Rydberg blockade on a 22-site patch of the square lattice, at detuning Δ = 2

22 atoms sit on a square grid of spacing 1 (dots are empty):
  1  2  3  4  5  .
  6  7  8  9 10 11
 12 13 14 15 16 17
 18 19 20 21 22  .
A radius of 2.1 blockades 86 pairs. No such pair may be doubly excited. In units of half the Rabi frequency, H = −Σ σˣᵢ − Δk on the allowed configurations, where k counts excited atoms and Δ = 2. Bound the lowest energy E₀.

Bounds, including those on Hψ/ψ, ⟨k⟩ and the cliques' levels, are rounded outwards (lower ones down, upper ones up). Widths come from the printed bounds.

Keeping the blockade only inside the cliques {1,6,7,12}, {2,3,4,8}, {5,11}, {9,14,21}, {10,15,16,17,22}, {13,18,19,20} enlarges the space, which can only lower the energy. Each clique is then a superatom whose drive grows as √size, with lowest level −(2 + √(4 + 4×5))/2 > −3.45, −(2 + √(4 + 4×4))/2 > −3.237, −(2 + √(4 + 4×3))/2 = −3 and −(2 + √(4 + 4×2))/2 > −2.733, so E₀ ≥ −3.45 − 3×3.237 − 3 − 2.733 = −18.894.

Off-diagonal elements are ≤ 0, so E₀ ≥ min Hψ/ψ for any ψ > 0 (Barta). The N(k) configurations with k excitations leave at most F(k) atoms free to be excited. Take ψ = 0.86ᵏ. Then Hψ/ψ (last column) is lowest for an excited set that leaves the most free:
k | N | such a set | its free atoms | F | −k/0.86 − 2k − 0.86F ≥
0 | 1 | {} | {1…22} | 22 | −18.92
1 | 22 | {1} | {4,5,8,9,10,11,13…22} | 16 | −16.93
2 | 145 | {1,18} | {4,5,8,9,10,11,14,15,16,17,21,22} | 12 | −16.65
3 | 336 | {4,11,22} | {1,6,7,12,13,14,18,19} | 8 | −16.37
4 | 249 | {1,4,11,22} | {13,14,18,19} | 4 | −16.1
5 | 44 | {1,4,11,14,18} | {22} | 1 | −16.68
6 | 2 | {1,4,11,14,18,22} | {} | 0 | −18.98
So this ψ gives E₀ ≥ −18.98. From above, ψ = 5.3ᵏ weights the rows by N×28.09ᵏ, mostly k = 4 (8.1%), k = 5 (40.2%) and k = 6 (51.3%). The unrounded weights give ⟨k⟩ ≥ 5.424, so E₀ ≤ −(2 + 2/5.3)⟨k⟩ ≤ −12.89.

Now let ψ be any function of k. Barta gives E₀ ≥ −16.5 if every ratio r(k) = ψ(k+1)/ψ(k) has F(k)r(k) ≤ 16.5 − 2k − k/r(k−1). Rounding each down:
  r(0) = 16.5/22 → 0.75
  r(1) = (16.5 − 2 − 1/0.75)/16 → 0.822
  r(2) = (16.5 − 4 − 2/0.822)/12 → 0.838
  r(3) = (16.5 − 6 − 3/0.838)/8 → 0.865
  r(4) = (16.5 − 8 − 4/0.865)/4 → 0.968
  r(5) = (16.5 − 10 − 5/0.968)/1 → 1.334
and finally 16.5 − 12 − 6/1.334 ≈ 0.0022 ≥ 0. This is a tridiagonal eigenproblem with squared off-diagonals (k+1)F(k) = 22, 32, 36, 32, 20, 6. Rayleigh's upper bound replaces F(k) by its mean (k+1)N(k+1)/N(k), giving 22, 2²×145/22 ≈ 26.4, 3²×336/145 ≈ 20.9, 4²×249/336 ≈ 11.9, 5²×44/249 ≈ 4.42, 6²×2/44 ≈ 1.64.

Or each excited atom brings its own factor:
atoms | neighbours | factor | true occupation ≈
1, 18 | 1: {2,3,6,7,12} | 1.4 | 0.81
11, 17 | 11: {5,9,10,16,17} | 1.16 | 0.41
5, 22 | 5: {3,4,9,10,11,16} | 0.99 | 0.41
2, 19 | 2: {1,3,4,6,7,8,13} | 0.61 | 0.01
4, 21 | 4: {2,3,5,8,9,10,15} | 1.03 | 0.40
6, 12 | 6: {1,2,7,8,12,13,18} | 0.61 | 0.003
3, 20 | 3: {1,2,4,5,7,8,9,14} | 0.67 | 0.001
10, 16 | 10: {4,5,8,9,11,15,16,17,22} | 0.29 | 0.001
7, 13 | 7: {1,2,3,6,8,9,12,13,14,19} | 0.29 | 0.01
8, 14 | 8: {2,3,4,6,7,9,10,13,14,15,20} | 0.99 | 0.39
9, 15 | 9: {3,4,5,7,8,10,11,14,15,16,21} | 0.61 | 0.001
Of the 799 configurations, none is worse than the first of these three:
  {4,7,16,20} excited, none free: −8 − 1/1.03 − 2/0.29 − 1/0.67 ≥ −17.360
  none excited, all free: −2×1.4 − 6×0.61 − 2×0.67 − 2×1.03 − 4×0.99 − 4×0.29 − 2×1.16 ≥ −17.300
  {1,5,8,17,18,21} excited, none free: −12 − 2/1.4 − 2/0.99 − 1/1.16 − 1/1.03 ≥ −17.282
So E₀ ≥ −17.360, against −18.98 with one factor.

Barta's and Rayleigh's bounds, each optimized separately, with parameters counted after symmetry and widths relative to the 2.6161 that driving provably gains below −12:
  ψ(k), from the two tridiagonal eigenvalues (6 parameters): [−16.4973, −13.2412], 124%
  a factor per excited atom (11 parameters): [−17.2882, −14.1323], 121%
  × a function of k (16 parameters): [−15.4852, −14.2317], 48%
  × a factor per free atom (27 parameters, 0.1 s): [−14.9297, −14.5078], 16%
  × pair factors at distance 2 in the blockade graph (76 parameters, 0.7 s): [−14.6904, −14.6111], 3.0%
  eigenvector (all 799 configurations): [−14.6162, −14.6161]

Elsewhere ψ(k) gives [−4.33, −3.99] at Δ = −4, [−10.06, −8.09] at Δ = 0 and [−120.31, −120.08] at Δ = 20. For large Δ the ends approach −6Δ − 6/Δ and −6Δ − 1.64/Δ.